Barta's rule for spinless fermions on a wheel with six spokes

The bonds ⟨ij⟩ are 1–2, 1–6, 1–7, 2–3, 2–7, 3–4, 3–7, 4–5, 4–7, 5–6, 5–7, 6–7. N fermions have H = Σ [V nᵢnⱼ − t(cᵢ†cⱼ + cⱼ†cᵢ)]. Does Barta's rule, that E₀ ≥ min Hψ/ψ for positive ψ, apply to the lowest level E₀ of the sector named? Enclose that level.
  (a) N = 5; t = 1; V = 3 on 1–2, 1–6, 2–3, 3–4, 4–5, 5–6 and −4 elsewhere; even under the site swap (1 2)(3 6)(4 5) and even under the site swap (1 4)(2 5)(3 6)
  (b) N = 5; t = −1 on 1–2, 1–6, 2–3, 3–4, 4–5, 5–6 and 2 elsewhere; V = −4 on 1–2, 1–6, 2–3, 3–4, 4–5, 5–6 and −2 elsewhere; even under the site swap (1 2)(3 6)(4 5) and even under the site swap (1 4)(2 5)(3 6)
  (c) N = 5; t = −1 on 1–2, 1–6, 2–3, 3–4, 4–5, 5–6 and 1 elsewhere; V = −1 on 1–2, 1–6, 2–3, 3–4, 4–5, 5–6 and 4 elsewhere; odd under the site swap (1 2)(3 6)(4 5) and odd under the site swap (1 4)(2 5)(3 6)

Bounds are rounded outwards (lower ones down, upper ones up). Percentages come from the rounded numbers as printed.

(a) Label each site by its occupation, and order the creation operators by site. A symmetry relabels them, and reordering gives a sign. The amplitudes (with their weights) are ψ₁ on 1111100 (2), ψ₂ on 1111010 (4), ψ₃ on 1111001 (4), ψ₄ on 1110101 (4), ψ₅ on 1110011 (2), ψ₆ on 1101101 (1), ψ₇ on 1011011 (2). Configurations unrelated to these vanish in this sector. The weight w counts the configurations that share an amplitude, up to a sign. H is symmetric for the squared norm Σ wψ², and ⟨H⟩ = Σ wψ(Hψ)/Σ wψ². Now
  (Hψ)₁ = 12ψ₁ − 2ψ₂ − 2ψ₃ + 2ψ₄ − ψ₆
  (Hψ)₂ = −ψ₁ + 11ψ₂ − ψ₃ − ψ₄ + ψ₅ + ψ₇
  (Hψ)₃ = −ψ₁ − ψ₂ − 7ψ₃ − ψ₄
  (Hψ)₄ = ψ₁ − ψ₂ − ψ₃ − 10ψ₄ − ψ₅ − ψ₆ − ψ₇
  (Hψ)₅ = 2ψ₂ − 2ψ₄ − 7ψ₅
  (Hψ)₆ = −2ψ₁ − 4ψ₄ − 10ψ₆
  (Hψ)₇ = 2ψ₂ − 2ψ₄ − 10ψ₇
The rule needs every off-diagonal element of H to be negative or zero. Around ψ₂ → ψ₁ → ψ₄ → ψ₂ the elements are −1, 2, −1. An odd number are positive, and changing the signs of amplitudes keeps the elements' product. So they cannot all be made negative, and the rule does not apply.

For an upper bound, ψ = (0, 0, 1, 6, 2, 9, 5) has Hψ = (1, 0, −13, −77, −26, −114, −62) and ⟨H⟩ = (−52 − 1848 − 104 − 1026 − 620)/(4 + 144 + 8 + 81 + 50) = −3650/287 ≤ −12.7177.

Making every off-diagonal element negative can only lower E₀, as replacing ψ by |ψ| shows, and then the rule holds. That matrix maps (2, 1, 2, 8, 3, 12, 6) to (−10, −10, −25, −106, −39, −156, −78), so E₀ ≥ −53/4 = −13.25. Completing squares keeps the signs:
  ⟨ψ|H + 13|ψ⟩ = (4/3)(ψ₂ − ψ₄ + 3ψ₅)² + (1/3)(−2ψ₁ − 4ψ₄ + 3ψ₆)² + (2/3)(2ψ₂ − 2ψ₄ + 3ψ₇)² + (2/3)(ψ₁ − 3ψ₃ + 2ψ₄)² + (2/9)(−ψ₁ − 2ψ₂ + 9ψ₃)² + (20/369)(−2ψ₁ + 41ψ₂)² + (1950/41)ψ₁² ≥ 0,
so E₀ ≥ −13.

Hence −13 ≤ E₀ ≤ −12.7177, a gap of 10% of the trial energy's depth below the best unsymmetrized configuration (at −10). Numerically (uncertified) E₀ ≈ −12.7260, so the lower bound has 97% of the slack.

(b) Now
  (Hψ)₁ = −16ψ₁ + 2ψ₂ − 4ψ₃ + 4ψ₄ − 2ψ₆
  (Hψ)₂ = ψ₁ − 15ψ₂ − 2ψ₃ − 2ψ₄ + 2ψ₅ + 2ψ₇
  (Hψ)₃ = −2ψ₁ − 2ψ₂ − 20ψ₃ + ψ₄
  (Hψ)₄ = 2ψ₁ − 2ψ₂ + ψ₃ − 16ψ₄ + ψ₅ + ψ₆ + ψ₇
  (Hψ)₅ = 4ψ₂ + 2ψ₄ − 20ψ₅
  (Hψ)₆ = −4ψ₁ + 4ψ₄ − 16ψ₆
  (Hψ)₇ = 4ψ₂ + 2ψ₄ − 16ψ₇
Around ψ₂ → ψ₁ → ψ₃ → ψ₂ the elements are 1, −4, −2, so again the rule does not apply.

For an upper bound, ψ = (8, −4, 4, −6, 8, 7, 4) has Hψ = (−190, 96, −94, 143, −188, −168, −92) and ⟨H⟩ = (−3040 − 1536 − 1504 − 3432 − 3008 − 1176 − 736)/(128 + 64 + 64 + 144 + 128 + 49 + 32) ≤ −23.6978. Yet (1, 1, 3, 3, 1, 1, 2) goes to (−16, −20, −61, −41, −10, −8, −22), from which the rule would give the false E₀ ≥ −61/3.

With its off-diagonal elements made negative, H maps (10, 7, 8, 7, 9, 8, 5) to (−250, −173, −201, −176, −222, −196, −122), so E₀ ≥ −176/7 ≥ −25.1429. Better,
  ⟨ψ|H + 24|ψ⟩ = 2(2ψ₂ + ψ₄ + 2ψ₅)² + 2(−ψ₁ + ψ₄ + 2ψ₆)² + (2ψ₂ + ψ₄ + 4ψ₇)² + (−2ψ₁ − 2ψ₂ + 4ψ₃ + ψ₄)² + (2/5)(5ψ₁ + 6ψ₄)² + (4/5)(5ψ₂ − 3ψ₄)² + (22/5)ψ₄² ≥ 0,
so E₀ ≥ −24.

Hence −24 ≤ E₀ ≤ −23.6978, a gap of 8.2% of the trial energy's depth below the best unsymmetrized configuration (at −20). Numerically E₀ ≈ −23.7058, so the lower bound has 97% of the slack.

(c) The amplitudes (with their weights) are ψ₁ on 1111100 (2), ψ₂ on 1111010 (4), ψ₃ on 1111001 (4), ψ₄ on 1110101 (4). Now
  (Hψ)₁ = −4ψ₁ + 2ψ₂ − 2ψ₃ + 2ψ₄
  (Hψ)₂ = ψ₁ − 5ψ₂ − ψ₃ + ψ₄
  (Hψ)₃ = −ψ₁ − ψ₂ + 13ψ₃ + ψ₄
  (Hψ)₄ = ψ₁ + ψ₂ + ψ₃ + 14ψ₄
Around ψ₂ → ψ₁ → ψ₃ → ψ₂ the elements are 1, −2, −1, so again the rule does not apply.

For an upper bound, ψ = (1, −1, 0, 0) has Hψ = (−6, 6, 0, 0) and ⟨H⟩ = (−12 − 24)/(2 + 4) = −6. Yet (2, 1, 1, 3) goes to (−2, −1, 13, 46), from which the rule would give the false E₀ ≥ −1.

With its off-diagonal elements made negative, H maps (9, 8, 1, 1) to (−56, −51, −5, −4), so E₀ ≥ −51/8 = −6.375. Better,
  ⟨ψ|H + 6|ψ⟩ = 4(ψ₁ + ψ₂ − ψ₃ + ψ₄)² + (8/9)(9ψ₃ + ψ₄)² + (676/9)ψ₄² ≥ 0,
so E₀ ≥ −6. The bounds meet, so E₀ = −6.